The spin population of H in triplet TiH⁺ from energy bounds alone

TiH⁺ has a bond of 1.70 Å, with z pointing from Ti to H. Ĥ is the Coulomb Hamiltonian of 4 electrons (18 more are frozen) in 7 orbitals: 6σ² 1δ¹ 3π¹ of Hartree–Fock (ROHF) in def2-TZVP, and the 4 virtual combinations closest to the MINAO space. Its rounded integrals define a finite-basis problem, not the continuum one. Energies are in mEh, with totals counted from E(ROHF) = −848.724 Eh. The spin-averaged Fock levels are 6σ −587 (69% on H), 1δ −317/−40, 3π −307/−53, 7σ −173 (94% on Ti) and 8σ 25 (78% on Ti). Percentages are uncertified weights of orbitals on atoms and, below, of vectors in excitations i → a of the ROHF determinant (only the largest are listed).

ψ is the lowest of 55 ³B₂ states (in C₂v), and A is the spin population of H, n↑ − n↓ on that atom for the largest S_z. Operators are projected on these states. Atomic orbitals are the valence MINAO functions, projected on the active orbitals and Löwdin-orthogonalized. Enclose ⟨A⟩ in ψ from the concavity of the lowest energy of Ĥ + λA, using a sharp floor under the second level and these trial states, found anew at each λ in fixed orbitals: Ritz vectors in the Hartree–Fock determinant's Krylov spaces. Bounds are rounded outwards. Widths are taken from the printed bounds; other table entries, intermediate steps and diagnostics use unrounded values.

As exceptions, the worked example's bounds on ⟨A⟩, its δ, each λ* and ratios quoted in the text come from the printed numbers. The Ritz bound U is rounded up, and Temple's L down.

The ROHF value is 0. A's spectrum lies between A₋ = −1 and A₊ = 1. With ψ as a trial state, the lowest ³B₂ level of Ĥ + λA obeys E₀(λ) ≤ E₀(0) + λ⟨A⟩. So ⟨A⟩ is enclosed by a Ritz bound U ≥ E₀(0) and Temple's L = E − σ²/(β − E) ≤ E₀(±λ), where E and σ are a trial state's mean energy and spread. β is the second level (at λ = 0, 62% other fillings of 1δ¹ 3π¹) rounded down, and is proved by an untimed Cholesky factorization after lifting the lowest state. λ is in mEh.

Krylov 12 (12 functions) has U = −16.885. At λ = 20, L = −18.2376 − 2.3570²/(−2 + 18.2376) ≈ −18.580, so ⟨A⟩ ≥ (−18.580 + 16.885)/20 ≈ −0.085. At λ = −20, L = −16.3444 − 1.9616²/(0 + 16.3444) ≈ −16.580, so ⟨A⟩ ≤ (−16.885 + 16.580)/20 ≈ −0.015.
λ | E | σ | β | L | ⟨A⟩
−50 | −17.311 | 3.14 | −1 | −17.915 | ≤ 0.021
−20 | −16.344 | 1.96 | 0 | −16.580 | ≤ −0.015
−10 | −16.506 | 2.10 | 0 | −16.774 | ≤ −0.011
−5 | −16.670 | 2.17 | −1 | −16.971 | ≤ 0.018
0 | −16.885 | 2.23 | −1 | −17.198 | –
5 | −17.152 | 2.27 | −1 | −17.471 | ≥ −0.118
10 | −17.467 | 2.30 | −2 | −17.810 | ≥ −0.093
20 | −18.238 | 2.36 | −2 | −18.580 | ≥ −0.085
50 | −21.552 | 2.85 | −6 | −22.074 | ≥ −0.104

Summed over excited states, the uncertified curvature −E₀″(0) is χ = 2×0.132²/157 (75% 6σ → 7σ) + 2×0.234²/230 (51% 6σ → 1δ) + 2×0.246²/259 (51% 6σ → 8σ) + 2×0.224²/260 (54% 6σ → 8σ) + … ≈ 0.00203. If the uncertainty δ = U − L(0) = 0.313 and χ stayed constant, ±λ would give a width of 2δ/λ + χλ, which is least, 0.071, at λ* = √(0.626/0.00203) ≈ 18. Of the actual 0.070, rounding aside, about 59% comes from curvature, 40% from the errors of L and the rest from the error of U.

For each trial space, trying round λ in a range set by λ*, the excitation gap and A's spread, and with the width in units of 0.0484, the distance from ROHF's 0 to the uncertified true −0.0484:
trial | dimension | ms each | δ | λ* | best λ tried | lower | upper | width
ROHF | 1 | <0.1 | no bound, as E > β | – | – | – | – | –
Krylov 2 | 2 | 0.1 | 100 | 310 | ±50 | A₋ | A₊ | 41
Krylov 4 | 4 | 0.2 | 23 | 150 | ±50 | −0.53 | 0.45 | 20
Krylov 6 | 6 | 0.3 | 3.4 | 58 | ±50 | −0.18 | 0.09 | 5.6
Krylov 8 | 8 | 0.4 | 2.6 | 51 | ±50 | −0.16 | 0.07 | 4.8
Krylov 12 | 12 | 0.6 | 0.31 | 18 | ±20 | −0.085 | −0.015 | 1.4
Krylov 16 | 16 | 0.7 | 0.00037 | 0.60 | ±0.5 | −0.0497 | −0.0471 | 0.054

From Krylov 12 to Krylov 16, δ shrinks 840-fold and the width 27-fold. ⟨A⟩ is negative, as Krylov 12 is the first to prove, which no single ROHF determinant can reproduce. Of the uncertified shift, −0.0484, changes of spin occupation (chiefly 6σ −0.002, 1δ −0.014, 7σ +0.012 and 8σ +0.006) supply 0.0032. The other −0.0516 is off-diagonal, A_pq times the spin density matrix, with its largest term from 6σ–8σ (2×0.396×(−0.0551) ≈ −0.044).

Varying Ti–H, with new orbitals but λ kept near its best value above, Krylov 16 gives:
Ti–H | ROHF value | β − U | δ | λ | lower | upper
1.50 Å | 0 | 15 | 0.00042 | ±0.5 | −0.0472 | −0.0446
1.70 Å | 0 | 16 | 0.00037 | ±0.5 | −0.0497 | −0.0471
1.90 Å | 0 | 17 | 0.00062 | ±0.5 | −0.0580 | −0.0541
2.00 Å | 0 | 17 | 0.0014 | ±1 | −0.0652 | −0.0593